A two-electron quantum dot, between two solvable couplings

Two electrons in ℝ² have H = ½(p₁² + p₂² + r₁² + r₂²) + V in oscillator units, with V = 2/r at distance r. In effective atomic units that is ω = 1/4. E is the lowest level with relative angular momentum 0 (a singlet) and an unexcited centre of mass.

Bounds are rounded outwards (lower ones down, upper ones up), and λ's fraction of the way between the solvable couplings is rounded down. Relative errors come from the printed numbers.

Write the state as f(r) times the free exp(−r²/4). On f, H = 2 + K + V, and means ⟨…⟩ have the weight r exp(−r²/2). Here Krᵏ = k rᵏ − k² rᵏ⁻². With V = λ/r and ε = E − 2, f = Σcₖrᵏ needs k²cₖ = λcₖ₋₁ + (k − 2 − ε)cₖ₋₂, with c₀ = 1.

To end at degree 1 the series needs ε = 1, and then c₁ = λ and c₂ = −1/4 + (1/4)λ². The largest zero of c₂, λ² = 1, λ ≈ 1.000000, gives the nodeless ground state f ≈ 1 + r.

To end at degree 2 the series needs ε = 2, and then c₁ = λ, c₂ = −1/2 + (1/4)λ² and c₃ = −(1/6)λ + (1/36)λ³. The largest zero of c₃, λ² = 6, λ ≈ 2.449490, gives likewise f ≈ 1 + 2.449r + r².

ε(λ) is concave, being a minimum of linear functions, and λ = 2 lies at least 0.68989 of the way from 1.000000 to 2.449490, so ε ≥ 1 + 0.68989 ≥ 1.689. The two exact states, used as trial states, give the tangents 1 + 1 × 0.818401 ≤ 1.8185 and 2 − 0.44949 × 0.600016 ≤ 1.7303, whose slopes are their means of 1/r. The chord can be rescaled. Give the first problem 0.33 of the relative kinetic energy and 0.234 of the trap, and the second the rest. They use 1.000000(0.33³ × 0.234)^¼ + 2.449490(0.67³ × 0.766)^¼ ≈ 1.9999 of λ, so ε ≥ 2√(0.33 × 0.234) + 3√(0.67 × 0.766) − 1 ≥ 1.7049.

At λ = 2 itself, take ε = 1.6, the best from a scan, and stop at degree 2, working with exact coefficients and rounding only for display:
f ≈ 1 + 2r + 0.6r²
(K + V − 1.6)f ≈ 0.2400r².
Both are positive, so Barta gives ε ≥ 1.6.

⟨Krᵏ⟩ = 0 and ⟨r⟩ = μ = √(π/2) ≈ 1.253314 give ⟨r²⟩ = 2, ⟨r³⟩ = 3μ and ⟨r⁴⟩ = 8. So Barta's unrounded f has ⟨f²⟩ ≈ 28.317, mean 1.6 + 0.121367 and variance 0.001543. The series ends at degree 3 with one change of sign at λ ≈ 1.207, where the second level is therefore at least 3, and it rises with λ, so Temple subtracts 0.001543/(3 − 1.721367).

Against the estimate ε ≈ 1.72056232 from 14 powers:
method | ε | relative error
chord | ≥ 1.689 | 1.8%
rescaled chord | ≥ 1.7049 | 0.91%
series of degree 2 | ≥ 1.6 | 7.0%
Temple | ≥ 1.72016 | 0.023%
better tangent | ≤ 1.7303 | 0.57%
mean of Barta's f | ≤ 1.72137 | 0.047%
Hence 3.72016 ≤ E ≤ 3.72137.